Quantum Max Cut on a graph with 5 vertices and 7 edges, with weights

On 5 qubits, hᵢⱼ = (1 − SWAPᵢⱼ)/2 projects on a singlet. Bound the top eigenvalue λ of Σ w hᵢⱼ over the 7 edges:
w = 3 on 2–3, 2–4, 2–5
w = 2 on 1–2
w = 1 on 3–4, 3–5, 4–5

Bounds are rounded outwards (lower ones down, upper ones up). Percentages come from the printed bounds, and the share of λ that the matching achieves is rounded down.

Any state's score bounds λ from below. A maximum cut, {1,3,4,5} | {2}, misses 3–4, 3–5, 4–5, and scores 11/2 as a product state. Singlets on the matching 2–5, 3–4 leave 1/4 on the other edges, and score 4 + 10/4 = 6.5.

From above, a star of d edges has Σh ≤ (d+1)/2, so the positive parts of 2⟨h⟩ − 1 form a fractional matching. Its dual, yᵢ + yⱼ ≥ w with y = 5/2 on {2} and 1/2 on {3,4,5} (0 elsewhere), gives λ ≤ (14 + 4)/2 = 9.

Squares of Hermitian operators are nonnegative, and expand by h² = h and {hᵢⱼ, hᵢₖ} = (hᵢⱼ + hᵢₖ − hⱼₖ)/2.
  (4 − h₁₂ − 2(h₂₃ + h₂₄ + h₂₅))² = 16 − 4h₁₂ − 7(h₂₃ + h₂₄ + h₂₅) − (h₁₃ + h₁₄ + h₁₅) − 2(h₃₄ + h₃₅ + h₄₅), weight 1
  (6 − 2h₁₂ − 3(h₂₃ + h₂₄ + h₂₅))² = 36 − 11h₁₂ − 15(h₂₃ + h₂₄ + h₂₅) − 3(h₁₃ + h₁₄ + h₁₅) − 4.5(h₃₄ + h₃₅ + h₄₅), weight 2
  (7 − 2h₁₂ − 4(h₂₃ + h₂₄ + h₂₅))² = 49 − 12h₁₂ − 20(h₂₃ + h₂₄ + h₂₅) − 4(h₁₃ + h₁₄ + h₁₅) − 8(h₃₄ + h₃₅ + h₄₅), weight 1
The weighted sum is ≥ 0, with constant 16 + 2×36 + 49 = 137. Dropping non-edges, each coefficient of −h should reach 19w:
  1–2: 4 + 2×11 + 12 = 38
  2–3, 2–4, 2–5: 7 + 2×15 + 20 = 57
  3–4, 3–5, 4–5: 2 + 2×4.5 + 8 = 19
So λ ≤ 137/19 < 7.2106.

Diagonalization certifies 6.91547 ≤ λ ≤ 6.91548. Measured from the lower end, the stars are 30% off and these squares 4.3%. At level k of a hierarchy, a semidefinite program finds the best sum of squares of degree-k polynomials in Paulis or swaps:
  Pauli level 1 (4 moments): λ ≤ 9.5001, 37% off
  swap level 1 (8 moments): λ ≤ 7.0043, 1.3% off
  Pauli level 2 (8 moments): λ ≤ 7.0018, 1.2% off
  swap level 2 (8 moments): λ ≤ 6.91548, <0.001% off

Uncertified ⟨h⟩ at swap level 1 (in brackets, the top eigenstate), for one edge of each symmetry class: 0.57 (0.54) on 1–2, 0.56 (0.65) on 2–3, 0.26 (0.00) on 3–4.

Total spin 5/2 scores 0. For each lower total spin S, the top eigenvalue, and its bound from swap level 1 with ⟨hS²⟩ = S(S+1)⟨h⟩ imposed:
  S = 3/2, irrep [4,1], dimension 5 − 1 = 4: x/2 ≈ 6.915, where x² − 16x + 30 = 0; bound 6.916
  S = 1/2, irrep [3,2], dimension 10 − 5 = 5: x/2 ≈ 6.823, where x² − 22x + 114 = 0; bound 6.823
Only S = 3/2 has a bound reaching λ.

By the printed squares alone, the matching achieves 6.5/7.2106 ≥ 90.1% of λ.